Contact forces on a line: energy bounds for AABBC with masses 6 : 3 : 4

Particles on a continuous line, at zero total momentum, have H = Σpᵢ²/2mᵢ − Σgᵢⱼ δ(xᵢ − xⱼ), with ħ = 1, masses m_A = 6, m_B = 3 and m_C = 4, and couplings g_AA = 3, g_AB = 1, g_AC = 1, g_BB = 0 and g_BC = −1. Like particles are bosons. Bound the bottom E of the spectrum of AABBC, and test its stability.

Bounds given as decimals are rounded outwards (lower ones down, upper ones up), and decimal values of ε down. Percentages come from the printed numbers.

Pairs. If the kinetic energy is shared out as Σaᵢⱼpᵢⱼ², with pᵢⱼ conjugate to xᵢ − xⱼ, each attractive pair contributes at least −g²/4a. With μ the reduced mass, the naive a = 1/(8μ) drops the pairs' overall motion, and Hall and Post's a = (mᵢ + mⱼ)/(2μΣm) does not. Their optimized version also mixes spectators' momenta into each pᵢⱼ (particles are numbered alphabetically). Percentages are gaps to the best upper bound, relative to its size.
The attractive pairs AA, AB and AC get a = (1/24, 1/16, 5/96) and E ≥ −54 + 4 × (−4) + 2 × (−24/5) = −398/5 (257%), or a = (1/11, 9/88, 25/264) and E ≥ −99/4 + 4 × (−22/9) + 2 × (−66/25) ≥ −39.81 (79%). With p₁₂ = (p₁ − p₂)/2, p₁₃ = (p₁ − p₃)/2 + (169/430)p₂ + (153/430)p₄ + (31/86)p₅ and p₁₅ = (p₁ − p₅)/2 + (53/152)p₂ + (23/76)(p₃ + p₄), the shares can be a = (0.15709, 0.11350, 0.095503), rounded down, and E ≥ −28.37 (27%).

Orderings. Cut space into the orderings of the particles, and split each contact's g into shares y and y′ for the two orderings that meet there. In one ordering, give the particles numbers u that step up by y from left to right. Completing the squares |∂ᵢΨ + 2mᵢuᵢΨ|², with Σmu shifted to 0, absorbs those shares and leaves the energy ε = −2[Σmu² − (Σmu)²/Σm], so E ≥ min ε. One choice is y = g/2. Another is Barta's, 2mᵢuᵢ = −∂ᵢ ln ψ for ψ = exp(−Σκᵢⱼ|xᵢ − xⱼ|) with κ = μg, and then ε is ψ's local energy. Mirror images are counted together.
Here κ = 9 (AA), 2 (AB), 12/5 (AC), 0 (BB) and −12/7 (BC).
ordering | ε for y = g/2 | 2mu from ψ | its ε
AABBC | −294/11 | −77/5, 13/5, 40/7, 40/7, 48/35 | −31.45
AABCB | −249/11 | −77/5, 13/5, 40/7, 24/5, 16/7 | −29.52
AACBB | −270/11 | −77/5, 13/5, 288/35, 16/7, 16/7 | −30.54
ABABC | −129/11 | −77/5, 12/7, 33/5, 40/7, 48/35 | −29.57
ABACB | −51/4 | −77/5, 12/7, 33/5, 24/5, 16/7 | −27.64
ABBAC | −138/11 | −77/5, 12/7, 12/7, 53/5, 48/35 | −30.35
ABBCA | −30/11 | −77/5, 12/7, 12/7, −24/7, 77/5 | −41.98
ABCAB | −237/44 | −77/5, 12/7, 0, 57/5, 16/7 | −31.96
ABCBA | −3 | −77/5, 12/7, 0, −12/7, 77/5 | −40.51
ACABB | −162/11 | −77/5, 24/7, 37/5, 16/7, 16/7 | −27.54
ACBAB | −57/11 | −77/5, 24/7, −12/7, 57/5, 16/7 | −33.43
BAABC | −1581/44 | −16/7, −57/5, 33/5, 40/7, 48/35 | −21.01
BAACB | −414/11 | −16/7, −57/5, 33/5, 24/5, 16/7 | −19.09
BABAC | −219/11 | −16/7, −57/5, 12/7, 53/5, 48/35 | −21.79
BACAB | −18 | −16/7, −57/5, 0, 57/5, 16/7 | −23.41
BBAAC | −486/11 | −16/7, −16/7, −37/5, 53/5, 48/35 | −15.91
Halving is limited by BBAAC, where u = (0, 0, 1/2, 2, 5/2) and E ≥ −2[101/2 − 25²/22] = −486/11 (98%). Barta's choice is limited by ABBCA, and gives E ≥ −41.98 (88%).

Best shares. Maximizing min ε, with y + y′ ≥ g at each contact, is a convex problem, whose solution is rounded here. The last column compares its multipliers with the orderings' probabilities in the best one-term trial state, each rounded so that they add up to 1.
ordering | y | ε | probability
AABBC | 1.5, 0.33, 0, −0.67 | −22.85 | 0.090 / 0.049
AABCB | 1.5, 0.48, −0.42, −0.33 | −22.84 | 0.055 / 0.044
AACBB | 1.5, 0.44, −0.58, 0 | −22.85 | 0.080 / 0.052
ABABC | 1.03, 0.67, 0.21, −0.67 | −22.96 | 0.060 / 0.042
ABACB | 1.15, 0.52, 0.12, −0.33 | −22.97 | 0.037 / 0.037
ABBAC | 1.09, 0, 0.79, −0.41 | −22.90 | 0.029 / 0.024
ABBCA | 1.17, 0, −0.74, 1.41 | −22.97 | 0.008 / 0.005
ABCAB | 1.19, −0.23, 0.88, −0.22 | −22.85 | 0.021 / 0.021
ABCBA | 1.22, −0.26, −0.26, 1.22 | −22.93 | 0.003 / 0.003
ACABB | 1.21, 0.56, −0.16, 0 | −23.05 | 0.057 / 0.045
ACBAB | 1.36, −0.77, 1.16, −0.17 | −22.80 | 0.026 / 0.021
BAABC | −0.03, 1.5, 0.24, −0.68 | −22.88 | 0.161 / 0.169
BAACB | −0.15, 1.5, 0.15, −0.32 | −23.02 | 0.112 / 0.149
BABAC | −0.09, 0.95, 0.76, −0.36 | −23.08 | 0.081 / 0.095
BACAB | −0.19, 0.85, 0.85, −0.19 | −22.57 | 0.033 / 0.042
BBAAC | 0, 0.05, 1.5, −0.21 | −22.88 | 0.147 / 0.202
So E ≥ −23.08, and with six decimals in y, E ≥ −22.91 (2.7%, 0.1 s).

Upper bounds. The state exp(−Σ c × gap between neighbours) is continuous if each rate c depends only on the two groups that the gap separates, and an ordering then has weight Π1/c, as does its mirror image.
Barta's ψ has c = 77/5 (A|ABBC), 16/7 (B|AABC), 48/35 (C|AABB), 64/5 (AA|BBC), 479/35 (AB|ABC), 419/35 (AC|ABB), 32/7 (BB|AAC) and 248/35 (BC|AAB), and the weighted mean of its unrounded ε gives E ≤ −20.93. Rates (14, 3.5, 3.1, 12, 14, 14, 6.6, 7.9) give −22.02, and a sum of six such terms gives −22.30 (8.3 s).

Result. The same method bounds the fragments, whose energies are the break-up thresholds. For the whole cluster, −22.91 ≤ E ≤ −22.30. The thresholds obey E(AABB) ≥ −21.35, E(AABC) ≥ −20.42, E(AAC) + E(BB) ≥ −18.16 and E(AAB) + E(BC) ≥ −17.38, and the rest are no lower than the last, so AABBC is stable by at least 0.95.